A renormalized lower bound for a spin-½ chain with YIY and XZ terms

Each site n ∈ ℤ has a spin ½, with Pauli matrices Xₙ, Yₙ, Zₙ, and

H = Σₙ [YₙYₙ₊₂ − 2 XₙZₙ₊₁].

Bound the ground-state energy per site, e, by consistent marginals that a matrix-product tensor compresses.

Bounds are rounded outwards (lower ones down, upper ones up). Gaps come from the printed numbers.

Take the matrix-product state with A(↑) = [[10, −2], [2, −5]] and A(↓) = [[4, 5], [−5, −2]]. On the entries 11, 12, 22 of a symmetric M, its transfer map M → ΣAMAᵀ is [[116, 0, 29], [0, −87, 0], [29, 0, 29]], with leading eigenvalue (145 + 29√13)/2 ≈ 124.78. Contracting with the fixed point [[0.768, 0], [0, 0.232]] (shown rounded) on both sides gives ⟨YₙYₙ₊₂⟩ = −0.0662 and ⟨XₙZₙ₊₁⟩ = 0.6118, so e ≤ −1.289. Bond dimension χ = 48 gives e ≤ −1.489. The best product state found has −1.000, which puts the correlation energy at about 0.489. Gaps to −1.489, in brackets below, are fractions of that.

Minimizing the energy over density matrices of a window whose left and right marginals agree gives e ≥ −1.733 on 3 sites (50%), −1.733 on 4 (50%), −1.587 on 5 (20%), −1.587 on 6 (20%) and −1.541 on 7 (11%), the last in 1 s.

Beyond six sites, keep only ω = (1⊗W⊗1)ρ(1⊗W⊗1)ᵀ, of side 4χ², where W sends the inner spins to the product of their matrices: ↑↑ → [[96, −10], [10, 21]], ↑↓ → [[50, 54], [33, 20]], ↓↑ → [[50, −33], [−54, 20]], ↓↓ → [[−9, 10], [−10, −21]], and so on. If R and L multiply in one more spin's matrix on the right and on the left, the next length's ω′ ⪰ 0 has tr_right ω′ = (1⊗R)ω(1⊗R)ᵀ and tr_left ω′ = (L⊗1)ω(L⊗1)ᵀ. The true state meets all these conditions whatever the tensor, so each entry below is a lower bound on e. A column ends when it stalls, closes the gap or grows costly.

sites | side of ρ | the tensor above | a χ = 3 tensor with energy −1.360 | a χ = 4 tensor with energy −1.420
8 | 256 | −1.565 (16%), 0.1 s | −1.542 (11%), 0.4 s | −1.541 (11%), 2 s
12 | 4096 | −1.564 (15%), 0.2 s | −1.535 (9.4%), 1 s | −1.517 (5.7%), 8 s
16 | 65536 | not run | −1.534 (9.2%), 2 s | −1.514 (5.1%), 16 s
24 | 2²⁴ | not run | not run | −1.513 (4.9%), 30 s

Compression leaves a gap of 0.024 at best in this table, 2.2 times smaller than the 0.052 of seven full sites. A random χ = 2 tensor gives −1.561 (15%) on 12 sites, which beats the tensor above there. Altogether −1.513 ≤ e ≤ −1.489. The lower bound comes from the table's entry for 24 sites and χ = 4, and the upper from the state with χ = 48, by separate certificates that are not printed.

uncertified mean | optimum on 24 sites, χ = 4 | a trial state of large χ
YₙYₙ₊₂ | −0.5028 | −0.5360
XₙZₙ₊₁ | 0.5051 | 0.4767